Zero-range trimers of two identical ⁷Li bosons and one ¹⁶⁸Er atom

Two identical ⁷Li bosons and one ¹⁶⁸Er atom are at rest in the continuum, with orbital angular momentum L = 0. Units are such that ħ²/2m = 1 and 1/24. The ⁷Li–¹⁶⁸Er and ⁷Li–⁷Li pairs have zero-range s-wave forces, which act only while the third particle's wave number q is below Λ = 1. The scattering length is a₁ = −20, −100, −3000, ∞, 5000, 100 or 40 for the first, with a₂ = −300. Enclose the trimers' energies E = −B.

Bounds and ranges are rounded outwards (lower ends down, upper ends up), with λ and each entry of Schur's maximum rounded up. Percentage excesses come from the printed bounds.

Counting levels. Below the dimer threshold, the number of levels under −B equals the number of eigenvalues above 1 of the Skorniakov–Ter-Martirosian kernel K(q, q′) on 0 < q < Λ (Birman–Schwinger). With k = ħ²/2m, a pair ij and its spectator l have kinetic energy κp² + νq², where κ = kᵢ + kⱼ and ν = kₗ + kᵢkⱼ/κ, and d(q) is the pair's inverse scattering amplitude. Passing a particle k from a pair κ to a pair κ′ contributes w/(π sin φ) times the Legendre function Q₀(z) = artanh(1/z), where sin φ = k/√(κκ′) and w counts the exchanges:
⁷Li–¹⁶⁸Er has κ = 25/24 and ν = 26/25, so d₁(q) = √(0.9984q² + (24/25)B) − 1/a₁;
⁷Li–⁷Li has κ = 2 and ν = 13/24, so d₂(q) = √((13/48)q² + (1/2)B) − 1/a₂;
w = 1 and sin φ ≈ 0.04000 give K₁₁ ≈ 7.958 Q₀[((25/24)q² + (25/24)q′² + B)/((1/12)qq′)]/√(d₁(q) d₁(q′));
w = √2 and sin φ ≈ 0.6928 give K₁₂ ≈ 0.6497 Q₀[(2q² + (25/24)q′² + B)/(2qq′)]/√(d₁(q) d₂(q′)).
K is symmetric, and its other blocks vanish. These decimals are rounded, and everything is calculated from the unrounded κ, ν and sin φ.

Scale invariance. At B = 1/a = 0 and without the cut-off, each block multiplies q^(is − 1/2) by 2w sinh(φs)/[s sin 2φ cosh(πs/2)], with q measured in units of √κ. At s = 0 these form the matrix [1.0011, 2.1666; 2.1666, 0], whose top eigenvalue is at most λ = 2.725. It falls to 1 at s₀ ∈ [1.12079, 1.12080], so when every a is infinite there is an Efimov tower, with energy ratios tending to exp(2π/s₀) ≈ 272. Since Q₀ is positive and falls as B grows, Schur's test rules out levels below −B if d(q) ≥ λq√(ν/κ) for all q < Λ. Take a₁ = 100, where the threshold is at B ≈ 0.0001042. The worst q is Λ, so B ≤ max of κ(λΛ√(ν/κ) + 1/a)² − νΛ², that is of 6.74 and 3.47.

Sharper tests. A trace of K² or K⁴ below 1 also excludes levels. For two-sided bounds, K is interpolated at n Gauss points on each of about 6 panels (more at shallower depths). Analyticity bounds the error in the Hilbert–Schmidt norm by a δ ∝ 3⁻ⁿ, and no eigenvalue moves by more. For the lowest level:
test | B ≥ | B ≤ | its excess over the best lower bound | time
Schur's test | – | 6.74 | 11170% | <0.01 s
tr K² < 1 | – | 0.104 | 74% | 0.05 s
tr K⁴ < 1 | – | 0.0677 | 13% | 0.05 s
n = 7, δ ≈ 0.061 | 0.034 | 0.079 | 32% | 0.1 s
n = 10, δ ≈ 0.0022 | 0.0591 | 0.0605 | 1.2% | 0.1 s
n = 14, δ ≈ 2.8×10⁻⁵ | 0.059798 | 0.059814 | 0.014% | 0.1 s
n = 19, δ ≈ 1.1×10⁻⁷ | 0.05980569 | 0.05980588 | 0.00032% | 0.2 s
At that level K's largest eigenvalues in size are about 1.000, −0.626, 0.178, −0.120 and 0.035; all but the 1 are slack in the traces. The leading eigenvector is 62% ⁷Li–¹⁶⁸Er and 38% ⁷Li–⁷Li. As the depth below threshold shrinks, the three highest eigenvalues rise (uncertified; the trace runs over all, unrounded):
depth | first | second | third | tr K²
6 | 0.0334 | 0.00011 | 5.8×10⁻⁷ | 0.001569
0.6 | 0.3384 | 0.0170 | 0.00113 | 0.1590
0.06 | 0.9986 | 0.1778 | 0.0344 | 1.436
0.006 | 1.562 | 0.5048 | 0.1578 | 3.797
0.0006 | 1.953 | 0.8773 | 0.3569 | 6.554
6×10⁻⁶ | 2.475 | 1.426 | 0.6898 | 11.49
6×10⁻⁸ | 2.650 | 1.545 | 0.7542 | 12.96

The spectrum, with n = 19 (14 for the last column) and up to five levels. Depths are measured from the threshold.
a₁ | threshold B | depths of the levels | any other is shallower than
−20 | 0 | [0.04430, 0.04431] | 1×10⁻⁹
−100 | 0 | [0.05432, 0.05433]; [2.901×10⁻⁵, 2.902×10⁻⁵] | 1×10⁻⁹
−3000 | 0 | [0.05693, 0.05694]; [0.0001508, 0.0001509] | 1×10⁻⁹
∞ | 0 | [0.05702, 0.05703]; [0.0001565, 0.0001566]; [1.229×10⁻⁹, 1.230×10⁻⁹] | 1×10⁻⁹
5000 | 4.167×10⁻⁸ | [0.05707, 0.05708]; [0.0001599, 0.0001600]; [5.549×10⁻⁸, 5.551×10⁻⁸] | 1×10⁻⁹
100 | 0.0001042 | [0.05970, 0.05971]; [0.0002741, 0.0002742] | 1×10⁻⁸
40 | 0.0006510 | [0.06348, 0.06349]; [0.0002817, 0.0002818] | 7×10⁻⁸
At a₁ = −20, −100 and −3000 the trimer is Borromean, as no pair binds.